Heat-bath dynamics of the antiferromagnetic Ising chain in a field

Each site of an infinite chain has a spin + or −. A configuration's weight has a factor 1/4 for each pair of equal neighbours and 3/2 for each + spin. At rate 1 each site is redrawn given all the others. Bound the generator's gap Δ in equilibrium.

All bounds are rounded outwards (lower ones down, upper ones up). The percentage width comes from the printed bounds, as does the percentage after “at least”, which is rounded down.

Minus the generator is H = Σhᵢ, with projectors hᵢ = 1 − (conditional average over site i). In each context, with a dot for that site, the odds of +:− are
3:32 in +·+
3:2 in +·− −·+
24:1 in −·−

Path coupling gives Δ ≥ κ if a one-site difference between two copies always heals faster, by κ, than it spreads. It spreads to a neighbour at the difference of that neighbour's two flip rates. The worst contexts, one for each net rate:
context | healing rate | spreading rates at offsets −1,1 | net
−+·+− | 1 | 9/25, 9/25 | 7/25
++·+− | 1 | 18/35, 9/25 | 22/175
++·++ | 1 | 18/35, 18/35 | −1/35
So it fails.

On 2 free sites (in parentheses) between fixed ones, the nonzero blocks of H are
+(++,+−,−+,−−)+: [[64,−32,−32,0], [−3,17,0,−14], [−3,0,17,−14], [0,−21,−21,42]]/35, eigenvalues 0, 17/35, 53/35, 2
+(++,+−,−+,−−)− (and 1 more with this spectrum): [[230,−70,−160,0], [−105,175,0,−70], [−15,0,22,−7], [0,−105,−168,273]]/175, characteristic polynomial x(x − 2)(875x² − 1750x + 713), eigenvalues 0, 0.570, 1.43, 2
−(++,+−,−+,−−)−: [[20,−10,−10,0], [−15,16,0,−1], [−15,0,16,−1], [0,−24,−24,48]]/25, eigenvalues 0, 16/25, 34/25, 2

On 3 free sites, the slowest blocks of H are
+(+++,++−,+−+,+−−,−++,−+−,−−+,−−−)+: [[480,−160,−160,0,−160,0,0,0], [−15,245,0,−70,0,−160,0,0], [−15,0,155,−70,0,0,−70,0], [0,−105,−105,280,0,0,0,−70], [−15,0,0,0,245,−160,−70,0], [0,−15,0,0,−15,37,0,−7], [0,0,−105,0,−105,0,280,−70], [0,0,0,−105,0,−168,−105,378]]/175, eigenvalues 0, 0.349, 1, 1.31, 1.66, …
+(+++,++−,+−+,+−−,−++,−+−,−−+,−−−)− (and 1 more with this spectrum): [[390,−70,−160,0,−160,0,0,0], [−105,335,0,−70,0,−160,0,0], [−15,0,92,−7,0,0,−70,0], [0,−105,−168,343,0,0,0,−70], [−15,0,0,0,155,−70,−70,0], [0,−15,0,0,−105,127,0,−7], [0,0,−105,0,−105,0,217,−7], [0,0,0,−105,0,−168,−168,441]]/175, eigenvalues 0, 0.371, 1, 1.39, 1.63, …

A short certificate, checked exactly, is M = {h₁,h₂} + ΣᵢΣ_P aᵢ(P) Pᵢ ≥ 0, where h = ΣP, with one projector P for each context:
context | a₁, a₂ | 1 − Σa
+·+, −·− | 0.45, 0.44 | 0.11
+·− | 0.53, 0.36 | 0.11
−·+ | 0.35, 0.54 | 0.11
The anticommutators have total weight 1 at distance 1, as in H², and farther terms commute and have products ≥ 0. So the translates of M add up to at most H² − 0.11H, and Δ ≥ 0.11.

The transfer matrix on +, − is [[3,8], [12,2]]/8. From 32x² − 20x − 45 = 0 its top eigenvalue is (5 + √385)/16, with left vector (1, 0.7759) and right (1, 1.164). Unrounded, these give P(++) = 0.1281, P(+−) = 0.3974, P(−+) = 0.3974, P(−−) = 0.0771.

Upper bounds. A test function Σₓe^(ikx)uₓ gives Δ ≤ f/S, its Dirichlet form over its variance, per site. Below, [w] is 1 where the string w occurs and 0 elsewhere. For u = spin at k = π, f sums probability × rate × |change|² over one direction of each move that contributes: +(−→+)+ 0.333 × 3/35 × 4; +(−→+)− 0.0646 × 3/5 × 4; −(−→+)+ 0.0646 × 3/5 × 4; −(−→+)− 0.0125 × 24/25 × 4. S is the Fourier sum of the covariances at all distances, and both come from unrounded values. The best few distinct bounds from each length of string, with k the best multiple of π/2 or π/3 for each u:
u | mean | covariance at distance 0, 1, … | k | S | f | Δ ≤
spin | 0.0510 | 0.997, −0.592, 0.352 | π | 3.91 | 0.472 | 0.121
[++] | 0.128 | 0.112, 0.0148, −0.00879 | 2π/3 | 0.1153 | 0.1060 | 0.920
[+−] | 0.397 | 0.239, −0.158, 0.0938 | π | 1.02 | 0.196 | 0.193
[+−+] | 0.333 | 0.222, −0.111, 0.100 | π | 0.9363 | 0.1304 | 0.140
[−+−] | 0.301 | 0.210, −0.0903, 0.100 | π | 0.884 | 0.146 | 0.166
[+−+−] | 0.252 | 0.188, −0.0634, 0.0961, −0.0634 | π | 0.8194 | 0.1776 | 0.217
Optimizing u on 2, 3, 4, 7, 9 sites (2, 4, 8, 64, 256 parameters, 0.5 s) gives Δ ≤ 0.12063, 0.120272, 0.120270, 0.120269, 0.120269 at k = π.

Lower bounds. Let εₘ be the least nonzero level of m consecutive terms with the worst fixed boundary. Terms more than 1 apart commute, so their products are ≥ 0, and ‖h‖ ≤ 1. Squaring the block and adding its translates, as Knabe did, then gives Δ ≥ (mεₘ − 1)/(m − 1). Gosset and Mozgunov's weights j(m + 1 − j) on the terms give (75/77)(ε₈ − 1/15) at m = 8. More flexibly, a semidefinite program makes Σᵢⱼhᵢhⱼ/(m − |i − j|) − γΣhᵢ/m + Y⊗1 − 1⊗Y ≥ 0 on the block, where Y acts on the excited states of m − 1 terms, within each class of strings that they connect. Over all translates Y cancels and only distant products are missing, so H² ≥ γH and Δ ≥ γ.
m | largest matrix | εₘ ≥ | that boundary | Knabe | Gosset–Mozgunov | unknowns in Y | γ | seconds
2 | 4 | 17/35 | +…+ | none | none | 4 | 0.1147 | 0.02
3 | 8 | 0.3491 | +…+ | 0.0236 | 0.0681 | 24 | 0.1188 | 0.02
4 | 16 | 0.2707 | +…+ | 0.0276 | 0.0841 | 112 | 0.11999 | 0.05
5 | 32 | 0.2286 | +…+ | 0.0357 | 0.0937 | 480 | 0.12012 | 0.2
6 | 64 | 0.2006 | +…+ | 0.0407 | 0.0969 | 1984 | 0.120189 | 3
7 | 128 | 0.1828 | +…+ | 0.0466 | 0.0994 | – | not run | 0.04
8 | 256 | 0.1699 | +…+ | 0.0513 | 0.100 | – | not run | 0.2

What mattered at m = 6. Each version of that inequality is limited by a worst block state (uncertified), whose products at distance 0, 1, … add up to about the best γ, in units of its energy. With Y = 0 it has 7, 17, 26, 26, 17, 7% of its energy on successive terms, whereas Y forces equal shares.
version | % of its energy in the leading contexts | products by distance | γ
Y = 0 | +·−: 35, −·+: 35, +·+: 21, −·−: 9 | 1.0000, −0.9609, 0.0021, ≈0, ≈0, ≈0 | 0.0412
no products beyond distance 1 | +·−: 33, −·+: 33, +·+: 22, −·−: 12 | 1.000, −0.882 | 0.1176
full | +·−: 34, −·+: 34, +·+: 21, −·−: 11 | 1.000, −0.881, 0.002, ≈0, ≈0, ≈0 | 0.120189

So 0.120189 ≤ Δ ≤ 0.120269, a width of 0.067% of the upper bound. The level ε₈ exceeds Δ by at least 41%.